Three lower bounds compared for a sech-type well in four-dimensional hyperbolic space

(a) A particle in four-dimensional hyperbolic space of curvature −1 has H = −∇² + V with V = −6 sech²r − 4 sech⁶r (ħ²/2m = 1), where r is the distance from a fixed point. E₀ is its lowest energy. Bound E₀ by a solvable potential, by a factorization and by Temple's inequality.
(b) As in (a), with V = −16 sech²r − 4 sech⁶r.

Bounds are rounded outwards (lower ones down, upper ones up), and energy variances are rounded up. Gaps, percentages and ratios of misses come from the rounded numbers as printed.

(a) The ground state has no node, so work among radial states. Here ∇²ψ = ψ″ + 3ψ′ coth r, with weight sinh³r. Put y = sech²r ∈ (0, 1], so that y′ = −2y tanh r, tanh²r = 1 − y and V = −6y − 4y³.

The Pöschl–Teller potential V₀ = −88y/9 has levels eₙ = 9/4 − (7/6 − 2n)² for n < 7/12, and a continuum from 9/4. Since
  V − V₀ + 2/9 = 2/9 + 34y/9 − 4y³ = (1 − y)(2/9 + 4y + 4y²) ≥ 0
min–max gives E₀ ≥ 8/9 − 2/9 = 2/3.

For real W(r), integrating ‖ψ′ + Wψ‖² by parts gives H = A†A + U, with A = d/dr + W and U = V + div W − W², where div W = W′ + 3W coth r. As A†A ≥ 0, E₀ ≥ inf U, and a number lies under U if the difference can be written with no negative term. With W = (a + by²) tanh r, U = 3a − a² + (a² + a − 6)y − (2ab + b)y² + (2ab + 5b − 4)y³ − b²y⁴ + b²y⁵, and inf U is largest near a = 2.27 and b = 0.830. For W = (34/15 + 4y²/5) tanh r,
  div W = 34/5 + 34y/15 − 4y²/5 + 4y³ and W² = 1156/225 − 1156y/225 + 272y²/75 − 272y³/75 + 16y⁴/25 − 16y⁵/25
  U = 374/225 + 316y/225 − 332y²/75 + 272y³/75 − 16y⁴/25 + 16y⁵/25
  U − 33/20 = (16/25)y³(y − 1/2)² + (52/15)y(y − 83/130)² + (11/900 − 127y/14625) ≥ 0
so E₀ ≥ 33/20 = 1.65.

Let E₁ be the bottom of the rest of the spectrum in this sector. The Pöschl–Teller potential V₀ = −12y has levels eₙ = 9/4 − (3/2 − 2n)² for n < 3/4, and a continuum from 9/4. Since
  V − V₀ = 6y − 4y³ = y(1 − y)(4 + 4y) + 2y ≥ 0
min–max gives E₁ ≥ 9/4. If E₁ ≥ ρ, then (H − E₀)(H − ρ) ≥ 0, so a state of mean energy η < ρ and variance σ² gives Temple's bounds η − σ²/(ρ − η) ≤ E₀ ≤ η.

For ψ = φ = (sech r)^(5/2), (H − 5/4)ψ = (11y/4 − 4y³)φ. Averaging over the normalized φ², ⟨yⁿ⁺¹⟩/⟨yⁿ⟩ = (n + 1)/(n + 3), so ⟨y⟩ = 1/3, ⟨y²⟩ = 1/6, ⟨y³⟩ = 1/10, ⟨y⁴⟩ = 1/15 and ⟨y⁶⟩ = 1/28. Then
  (ψ, (H − 5/4)ψ) = ⟨11y/4 − 4y³⟩ = 11/12 − 2/5 = 31/60
  ‖(H − 5/4)ψ‖² = ⟨121y²/16 − 22y⁴ + 16y⁶⟩ = 121/96 − 22/15 + 4/7 = 409/1120
so η = 5/4 + 31/60 = 53/30 and σ² = 409/1120 − (31/60)² < 0.0983. Thus E₀ ≥ 53/30 − 0.0983/(9/4 − 53/30) = 68003/43500 > 1.563.

So 1.650 ≤ E₀ ≤ 1.767, a gap of 23% of the binding energy (0.510 below the continuum at 9/4). Numerically (uncertified) E₀ ≈ 1.7398. On the same scale the lower bounds 0.666, 1.650 and 1.563 miss it by 211%, 18% and 35%, and the upper by 5.3%. Here the factorization comes 0.1768/0.0898 ≈ 2.0 times closer than Temple's inequality.

(b) Put y = sech²r ∈ (0, 1], so that y′ = −2y tanh r, tanh²r = 1 − y and V = −16y − 4y³.

The Pöschl–Teller potential V₀ = −20y has levels eₙ = 9/4 − (5/2 − 2n)² for n < 5/4, and a continuum from 9/4. Since
  V − V₀ = 4y − 4y³ = y(1 − y)(4 + 4y) ≥ 0
min–max gives E₀ ≥ −4.

With W = (a + by) tanh r, U = 3a − a² + (a² − 2ab + a + b − 16)y + (2ab − b² + 3b)y² + (b² − 4)y³, and inf U is largest near a = 3.59 and b = 0.699. For W = (71/20 + 3y/4) tanh r,
  div W = 213/20 + 43y/10 + 9y²/4 and W² = 5041/400 − 2911y/400 − 381y²/80 − 9y³/16
  U = −781/400 − 1769y/400 + 561y²/80 − 55y³/16
  U + 2277/800 = 143/160 − 1769y/400 + 561y²/80 − 55y³/16 = (y − 1/2)²(143/40 − 55y/16) + 19y/1600 ≥ 0
so E₀ ≥ −2277/800 > −2.8463.

With the same comparison to V₀ = −20y, min–max gives E₁ ≥ 2.

For ψ = φ = sech⁴r, (H + 4)ψ = (4y − 4y³)φ. Averaging over the normalized φ², ⟨yⁿ⁺¹⟩/⟨yⁿ⟩ = (2n + 5)/(2n + 9), so ⟨y⟩ = 5/9, ⟨y²⟩ = 35/99, ⟨y³⟩ = 35/143, ⟨y⁴⟩ = 7/39 and ⟨y⁶⟩ = 35/323. Then
  (ψ, (H + 4)ψ) = ⟨4y − 4y³⟩ = 20/9 − 140/143 = 1600/1287
  ‖(H + 4)ψ‖² = ⟨16y² − 32y⁴ + 16y⁶⟩ = 560/99 − 224/39 + 560/323 = 684544/415701
so η = −4 + 1600/1287 = −3548/1287 and σ² = 684544/415701 − (1600/1287)² < 0.102. Thus E₀ ≥ −3548/1287 − 0.102/(2 + 3548/1287) > −2.7783.

So −2.7783 ≤ E₀ ≤ −2.7567, a gap of 0.43% of the binding energy (5.01 below the continuum at 9/4). Numerically (uncertified) E₀ ≈ −2.76388. On the same scale the lower bounds −4.0000, −2.8463 and −2.7783 miss it by 25%, 1.6% and 0.29%, and the upper by 0.14%. Here Temple's inequality comes 0.08242/0.01442 ≈ 5.7 times closer than the factorization.